Single positivity conditions for spinless fermions on a graph of six sites and six bonds

The c are fermion operators, and n = c†c. There are N particles. Enclose the lowest eigenvalue E₀ of
  H = 2n₁n₂ + 2n₂n₃ + 2n₃n₄ + 3n₃n₅ + 2n₄n₅ + 3n₅n₆ − (c†₁c₂ + c†₂c₃ − c†₃c₄ + c†₃c₅ + c†₄c₅ + c†₅c₆ + h.c.); N = 3

Bounds are rounded outwards (lower ones down, upper ones up). Percentages come from the rounded numbers as printed.

H is unchanged by complex conjugation. Average the ground state over the group that this generates, and write ≃ between operators that then have equal means. Then H ≃ −2c†₁c₂ − 2c†₂c₃ + 2c†₃c₄ − 2c†₃c₅ − 2c†₄c₅ − 2c†₅c₆ + 2n₁n₂ + 2n₂n₃ + 2n₃n₄ + 3n₃n₅ + 2n₄n₅ + 3n₅n₆. The aim is to write this as a constant plus positive multiples of operators P with ⟨P⟩ ≥ 0. Below, |A|² is A†A. The standard conditions D, Q and G are A†A for A made of cc, c†c† and c†c, while T1 and T2 are A†A + AA† for ccc and c†cc.

With inequalities on single sites and bonds, the operators are
  P₁ = n₁n₂ (D)
  P₂ = (1 − n₁)(1 − n₂) = 1 − n₁ − n₂ + n₁n₂ (Q)
  P₃ = |n₁(1 − n₂) − c†₁c₂|² = n₁ + n₂ − 2n₁n₂ − (c†₁c₂ + h.c.) ≃ n₁ + n₂ − 2c†₁c₂ − 2n₁n₂
  P₄ = n₂n₃ (D)
  P₅ = (1 − n₂)(1 − n₃) = 1 − n₂ − n₃ + n₂n₃ (Q)
  P₆ = |n₂(1 − n₃) − c†₂c₃|² = n₂ + n₃ − 2n₂n₃ − (c†₂c₃ + h.c.) ≃ n₂ + n₃ − 2c†₂c₃ − 2n₂n₃
  P₇ = n₃n₄ (D)
  P₈ = (1 − n₃)(1 − n₄) = 1 − n₃ − n₄ + n₃n₄ (Q)
  P₉ = |n₃(1 − n₄) + c†₃c₄|² = n₃ + n₄ − 2n₃n₄ + (c†₃c₄ + h.c.) ≃ n₃ + n₄ + 2c†₃c₄ − 2n₃n₄
  P₁₀ = n₃n₅ (D)
  P₁₁ = (1 − n₃)(1 − n₅) = 1 − n₃ − n₅ + n₃n₅ (Q)
  P₁₂ = |n₃(1 − n₅) − c†₃c₅|² = n₃ + n₅ − 2n₃n₅ − (c†₃c₅ + h.c.) ≃ n₃ + n₅ − 2c†₃c₅ − 2n₃n₅
  P₁₃ = n₄n₅ (D)
  P₁₄ = (1 − n₄)(1 − n₅) = 1 − n₄ − n₅ + n₄n₅ (Q)
  P₁₅ = |n₄(1 − n₅) − c†₄c₅|² = n₄ + n₅ − 2n₄n₅ − (c†₄c₅ + h.c.) ≃ n₄ + n₅ − 2c†₄c₅ − 2n₄n₅
  P₁₆ = n₅n₆ (D)
  P₁₇ = (1 − n₅)(1 − n₆) = 1 − n₅ − n₆ + n₅n₆ (Q)
  P₁₈ = |n₅(1 − n₆) − c†₅c₆|² = n₅ + n₆ − 2n₅n₆ − (c†₅c₆ + h.c.) ≃ n₅ + n₆ − 2c†₅c₆ − 2n₅n₆
Then H ≃ 3P₁ + P₂ + P₃ + 3P₄ + P₅ + P₆ + 3P₇ + P₈ + P₉ + 4P₁₀ + P₁₁ + P₁₂ + 3P₁₃ + P₁₄ + P₁₅ + 4P₁₆ + P₁₇ + P₁₈ − 6, so E₀ ≥ −6.

Allowing triangles too, the new operators are
  P₁₉ = Σn − 3 (mean 0)
  P₂₀ = |2n₅(1 − n₆) − c†₅c₆|² = 4n₅ + n₆ − 5n₅n₆ − (2c†₅c₆ + h.c.) ≃ 4n₅ + n₆ − 4c†₅c₆ − 5n₅n₆
  P₂₁ = |c₃ + c₄ − c₅|² = n₃ + n₄ + n₅ + (c†₃c₄ − c†₃c₅ − c†₄c₅ + h.c.) ≃ n₃ + n₄ + n₅ + 2c†₃c₄ − 2c†₃c₅ − 2c†₄c₅
  P₂₂ = n₃n₄n₅ + (1 − n₃)(1 − n₄)(1 − n₅) = 1 − n₃ − n₄ − n₅ + n₃n₄ + n₃n₅ + n₄n₅ (T1)
Then 3H ≃ 6P₁ + 6P₂ + 3P₃ + 9P₄ + 3P₅ + 3P₆ + 3P₁₀ + 11P₁₆ + 5P₁₇ + P₁₈ + 3P₁₉ + P₂₀ + 3P₂₁ + 6P₂₂ − 11, so E₀ ≥ −11/3 ≥ −3.6667.

Allowing sums of pairs on triangles too, the new operators are
  P₂₃ = |c†₃c†₄ + c†₃c†₅ − c†₄c†₅|² = 3 − 2n₃ − 2n₄ − 2n₅ + n₃n₄ + n₃n₅ + n₄n₅ + (c†₃c₄ − c†₃c₅ − c†₄c₅ + n₃c†₄c₅ + n₄c†₃c₅ − n₅c†₃c₄ + h.c.) ≃ 3 − 2n₃ − 2n₄ − 2n₅ + 2c†₃c₄ − 2c†₃c₅ − 2c†₄c₅ + n₃n₄ + n₃n₅ + n₄n₅ + 2n₃c†₄c₅ + 2n₄c†₃c₅ − 2n₅c†₃c₄ (Q)
  P₂₄ = |c₄c₃ + 2c₅c₃ + 2c₅c₄|² = n₃n₄ + 4n₃n₅ + 4n₄n₅ + (2n₃c†₄c₅ − 2n₄c†₃c₅ + 4n₅c†₃c₄ + h.c.) ≃ n₃n₄ + 4n₃n₅ + 4n₄n₅ + 4n₃c†₄c₅ − 4n₄c†₃c₅ + 8n₅c†₃c₄ (D)
  P₂₅ = |c₄c₃ − 2c₅c₃ − c₅c₄|² = n₃n₄ + 4n₃n₅ + n₄n₅ − (2n₃c†₄c₅ − n₄c†₃c₅ − 2n₅c†₃c₄ + h.c.) ≃ n₃n₄ + 4n₃n₅ + n₄n₅ − 4n₃c†₄c₅ + 2n₄c†₃c₅ + 4n₅c†₃c₄ (D)
  P₂₆ = |2c₄c₃ − 2c₅c₃ + c₅c₄|² = 4n₃n₄ + 4n₃n₅ + n₄n₅ − (4n₃c†₄c₅ + 2n₄c†₃c₅ + 2n₅c†₃c₄ + h.c.) ≃ 4n₃n₄ + 4n₃n₅ + n₄n₅ − 8n₃c†₄c₅ − 4n₄c†₃c₅ − 4n₅c†₃c₄ (D)
Then 15H ≃ 27P₁ + 33P₂ + 15P₃ + 45P₄ + 15P₅ + 15P₆ + 54P₁₆ + 27P₁₇ + 3P₁₈ + 18P₁₉ + 6P₂₀ + 5P₂₁ + 3P₂₂ + 10P₂₃ + 3P₂₄ + 2P₂₅ + 3P₂₆ − 54, so E₀ ≥ −18/5 = −3.6.

For an upper bound, take the state (unnormalized; a ket lists its sites' occupations, and its own creation operators stand in the order of those sites):
  |110010⟩ + |110001⟩ + |101100⟩ + 2|101010⟩ + 4|101001⟩ − 2|100110⟩ − 4|100101⟩ + |011010⟩ + 2|011001⟩ − 2|010110⟩ − 4|010101⟩ − |001101⟩ on sites 1, 2, 3, 4, 5 and 6, with ⟨c†₁c₂⟩ = 10/23, ⟨c†₂c₃⟩ = 10/69, ⟨c†₃c₄⟩ = −10/23, ⟨c†₃c₅⟩ = ⟨c†₄c₅⟩ = ⟨n₁n₂⟩ = ⟨n₃n₄⟩ = 2/69, ⟨c†₅c₆⟩ = 9/23, ⟨n₂n₃⟩ = ⟨n₃n₅⟩ = 5/69, ⟨n₄n₅⟩ = 8/69, ⟨n₅n₆⟩ = 0
This gives −2·(10/23) − 2·(10/69) + 2·(−10/23) − 4·(2/69) − 2·(9/23) = −202/69 from the hopping and 4·(2/69) + 5·(5/69) + 2·(8/69) = 49/69 from the interaction. So ⟨H⟩ = −51/23 ≤ −2.2173.

Hence −3.6 ≤ E₀ ≤ −2.2173, a gap of 47% of the energy that the trial state gains by hopping (2.928). Numerically (uncertified) E₀ ≈ −2.3253, so the lower bound has 92% of the slack.